The vertical singlet–triplet gap of 4-nitrophenolate, by partitioning

4-Nitrophenolate, C₆H₄NO₃⁻, has the SMILES [O-]c1ccc([N+](=O)[O-])cc1, whose order numbers its heavy atoms. It is held planar, with these (y, z) in Å: O1 (0, −3.22), C2 (0, −1.97), C3 (1.23, −1.18), C4 (1.22, 0.19), C5 (0, 0.91), N6 (0, 2.32), O7 (1.09, 2.93), O8 (−1.10, 2.93), C9 (−1.22, 0.19), C10 (−1.23, −1.18). Hydrogens lie on the outer bisectors, with C–H = 1.09 Å. Ĥ is the Coulomb Hamiltonian of 8 of its 12 valence π electrons (64 electrons in all are frozen) in 8 orbitals: π₃² π₄² π₅² π₆² of Hartree–Fock (RHF) in 6-31G, and the 4 virtual π combinations closest to the STO-3G space. Its rounded integrals define a finite-basis problem, not the continuum one. Energies are in mEh, with totals counted from E(RHF) = −508.258 Eh. The Fock levels are π₃ −308 (32% on O1), π₄ −291 (51% on O8), π₅ −222 (25% each on C10 and C3), π₆ −130 (27% on C5), π₇ 246 (34% on N6), π₈ 381, π₉ 414 (31% on C2) and π₁₀ 594 (21% on C2). Percentages are uncertified weights of orbitals on atoms and, below, of vectors in excitations i → a of the RHF determinant (only the largest are listed). The active orbitals are then relaxed to minimize the mean energy of the two states below (CASSCF), and keep their names.

Bound G = E(triplet) − E(singlet) between the lowest states of each spin in these orbitals (labels in Cs), from growing sets of perturbatively selected configurations. Bounds are rounded outwards. Widths are taken from the printed bounds; other table entries, intermediate steps and diagnostics use unrounded values.

As an exception, the bounds on G come from the printed bounds on the two energies. The Ritz bound U is rounded up.

Each set starts from the heaviest configuration in its spin's lowest state, as found by an untimed diagonalization. The kept configurations give a Ritz bound U, with residual r. Replacing Ĥ's block among the others by anything smaller gives a lower bound, as a small Schur complement. Two choices are a flat floor q, and a scaled diagonal U + κ(D − U), with D each configuration's mean energy. The best q and κ are found from that whole block, and proved by Cholesky factorizations. For small r, the scaled bound is usually about U − e₂/κ, where e₂ = Σr²/(D − U) is the second-order correction.

The singlet (1764 ¹A′ states) starts from RHF's occupations. Its largest second-order terms are 14.5 (π₄² → π₇²), 9.88 (π₅² → π₈²) and 4.64 (π₆² → π₇²). With a residual norm of 237.09 and q = 71, the flat bound is 36.09 − √(34.91² + 237.09²) ≈ −203.6.
kept | ms | U | ‖r‖ | q | flat bound | e₂ | κ | scaled bound | state that limits κ
1 | 2500 | 1.2 | 237 | 71 | −203.6 | 74.1 | 0.19 | −172.5 | 61% π₆ → π₇
7 | 4300 | −31.4 | 194 | 116 | −170.6 | 39.8 | 0.33 | −127.0 | 35% π₆ → π₈
28 | 3500 | −62.8 | 118 | 134 | −136.9 | 11.1 | 0.36 | −97.0 | 30% π₆ → π₈
107 | 3700 | −72.7 | 61.4 | 134 | −100.8 | 2.42 | 0.37 | −80.4 | 29% π₆ → π₈
314 | 3400 | −75.24 | 21.9 | 134 | −79.73 | 0.252 | 0.37 | −76.00 | 34% π₆ → π₈
794 | 5700 | −75.510 | 3.80 | 320 | −75.555 | 0.00679 | 0.49 | −75.527 | 13% π₅ π₆ → π₈²
With 314 kept, the scaled bound is 0.48 under the uncertified −75.518, and the flat one 4.2. Plain U − e₂ is no bound: with 1 kept it gives −72.9, above that −75.518.

The triplet (2352 ³A′ states) starts from π₆ → π₇. Left outside is a state that is 83% π₄ → π₇, too low for a useful κ. With a residual norm of 221.50 and q = 71, the flat bound is 94.06 − √(23.06² + 221.50²) ≈ −128.7.
kept | ms | U | ‖r‖ | q | flat bound | e₂ | κ | scaled bound | state that limits κ
1 | 4100 | 117.2 | 221 | 71 | −128.7 | – | – | – | 83% π₄ → π₇
7 | 5300 | 96.1 | 210 | 71 | −134.9 | – | – | – | 83% π₄ → π₇
35 | 8400 | 59.0 | 155 | 71 | −108.9 | 24.8 | 0.06 | −84.2 | 81% π₄ → π₇
133 | 7200 | 35.7 | 70.9 | 71 | −97.7 | 3.75 | 0.16 | −18.8 | 77% π₄ → π₇
401 | 6100 | 31.9 | 26.2 | 101 | −94.5 | 0.402 | 0.23 | −35.6 | 67% π₆ → π₈
1078 | 11000 | 31.5 | 4.55 | 261 | −13.4 | 0.0102 | 0.40 | 20.7 | 34% π₃ → π₈
With 401 kept, the scaled bound is 67 under the uncertified 31.427, and the flat one 130. Plain U − e₂ is no bound: with 35 kept it gives 34.2, above that 31.427. The estimate e₂/κ = 0.025 fails in the last row, whose scaled bound is 11 below U. Ignoring the signs outside the kept 401, as Gershgorin's discs do, would cut κ from 0.23 to −1.14.

Row by row, with the better lower bound, G lies in [−129.9, 289.7], [−103.5, 223.1], [−21.4, 156.0], [53.9, 116.1], [39.64, 107.90] and [96.210, 107.027]. The last is [2.61, 2.92] eV, with a width of 10% of the uncertified |G| = 106.9 mEh. In this space the singlet is lower, as row 4 is the first to show.